Two-sided bounds on the π ionization energies of pyrazolo[1,5-a]pyrimidine

Pyrazolo[1,5-a]pyrimidine, C₆H₅N₃, has the SMILES c1cnc2ccnn2c1, whose order numbers its heavy atoms. It is held planar, with these (y, z) in Å: C1 (−0.67, −1.97), C2 (0.76, −1.93), N3 (1.46, −0.82), C4 (0.78, 0.34), C5 (1.16, 1.68), C6 (−0.04, 2.40), N7 (−1.14, 1.62), N8 (−0.63, 0.37), C9 (−1.36, −0.78). Hydrogens lie on the outer bisectors, with C–H = 1.09 Å. Ĥ is the Coulomb Hamiltonian of 8 of its 10 valence π electrons (54 electrons in all are frozen) in 8 orbitals: π₂² π₃² π₄² π₅² of Hartree–Fock (RHF) in 6-31G, and the 4 virtual π combinations closest to the STO-3G space. Its rounded integrals define a finite-basis problem, not the continuum one. Energies are in eV, with totals counted from E(RHF) = −393.234 Eh. The Fock levels are π₂ −14.01 (32% on N3), π₃ −12.44 (25% on C9), π₄ −9.73 (24% on C6), π₅ −8.37 (34% on C5), π₆ 4.07 (31% on C9), π₇ 5.10 (25% on C4), π₈ 8.69 (34% on C6) and π₉ 10.76 (21% on C4). Percentages are uncertified weights of orbitals on atoms and, below, of vectors in excitations i → a of the RHF determinant (only the largest are listed).

ψ is the lowest of 1764 ¹A′ states (in Cs). Bound the vertical ionization energies I₁ ≤ I₂ ≤ …, counted within each symmetry, to ²A″ states of C₆H₅N₃⁺ in the same orbitals, with trial spaces of up to n + 1 holes and n particles (1h, 2h1p, …) and sharp floors under higher levels. Bounds are rounded outwards. Widths are taken from the printed bounds; other table entries, intermediate steps and diagnostics use unrounded values.

As exceptions, the intervals for I + ε and comparisons between bounds come from the printed numbers. In the tables, the Ritz value θ₁ is an upper bound, and so is rounded up.

A converged Temple bound fixes ψ's energy at −2.4452. Counted from there, Ritz values θ_j are upper bounds on I_j. Let W be the Gram matrix of their residuals, with W₁₁ = σ₁². Let β_m be level m + 1, rounded down after an untimed diagonalization and proved by a Cholesky factorization, so that I_(m+1) ≥ β_m. If θ_m < β_m, the eigenvalues of the m×m matrix θ_j δ_jk − W_jk/√((β_m − θ_j)(β_m − θ_k)) are lower bounds on I₁ to I_m (Lehmann; Temple for m = 1).

²A″ has 2352 states, beginning with 86% π₅ hole, 84% π₄ hole, 73% π₃ hole and 57% π₂ hole, and β₁ = 9.55, β₂ = 11.71 and β₃ = 12.66. The bare π₅ hole has θ = 8.372 + 2.445, and 25% of its variance is from 2h1p terms; its largest part is 5.7% π₄² π₅ → π₇². At 3h2p, θ₁ = 8.428, θ₂ = 9.764, W₁₁ = 6.741, W₂₂ = 6.994 and |W₁₂| = 0.006248. Temple gives I₁ ≥ 8.428 − 6.741/(9.55 − 8.428) ≈ 2.4. For m = 2 the diagonal is 8.428 − 6.741/3.282 = 6.37 and 9.764 − 6.994/1.946 = 6.17, and the coupling 0.006248/√(3.282×1.946) = 0.00247, so I₁ ≥ 6.17 and I₂ ≥ 6.37.
space | size | ms | θ₁ | σ₁ | I₁ ≥ (m = 1) | I₁ ≥ (m = 2) | I₁ ≥ (m = 3) | I₂ without β₁ | I₃ without β₂
1h | 4 | 19 | 10.82 | 7.07 | – | – | – | ≤ 12.18 | ≤ 14.89
2h1p | 68 | 19 | 9.91 | 6.10 | – | −86.32 | – | [−10.67, 11.32] | ≤ 13.62
3h2p | 412 | 34 | 8.43 | 2.60 | 2.42 | 6.17 | −1.08 | [6.83, 9.77] | [7.34, 12.00]
4h3p | 1176 | 270 | 8.31 | 1.69 | 6.02 | 7.45 | 7.61 | [8.16, 9.64] | [8.61, 11.81]
5h4p | 1940 | 1700 | 8.241 | 0.434 | 8.096 | 8.186 | 8.197 | [9.497, 9.562] | [11.45, 11.73]
6h5p | 2284 | 2100 | 8.2378 | 0.197 | 8.2080 | 8.2265 | 8.2289 | [9.545, 9.560] | [11.662, 11.721]
At 6h5p, m = 3 is 3.3 times as tight as Temple.

The best bounds, including those from β, compare with Koopmans' theorem (ε is the Fock level, as rounded) as follows, for the distinct tabulated levels enclosed to within 2 eV:
state | largest part | I | width/I | Koopmans' −ε | I + ε
1 ²A″ | 86% π₅ hole | [8.2289, 8.2378] | 0.11% | 8.37 | [−0.1411, −0.1322]
2 ²A″ | 84% π₄ hole | [9.55, 9.560] | 0.10% | 9.73 | [−0.180, −0.170]
3 ²A″ | 73% π₃ hole | [11.71, 11.721] | 0.094% | 12.44 | [−0.730, −0.719]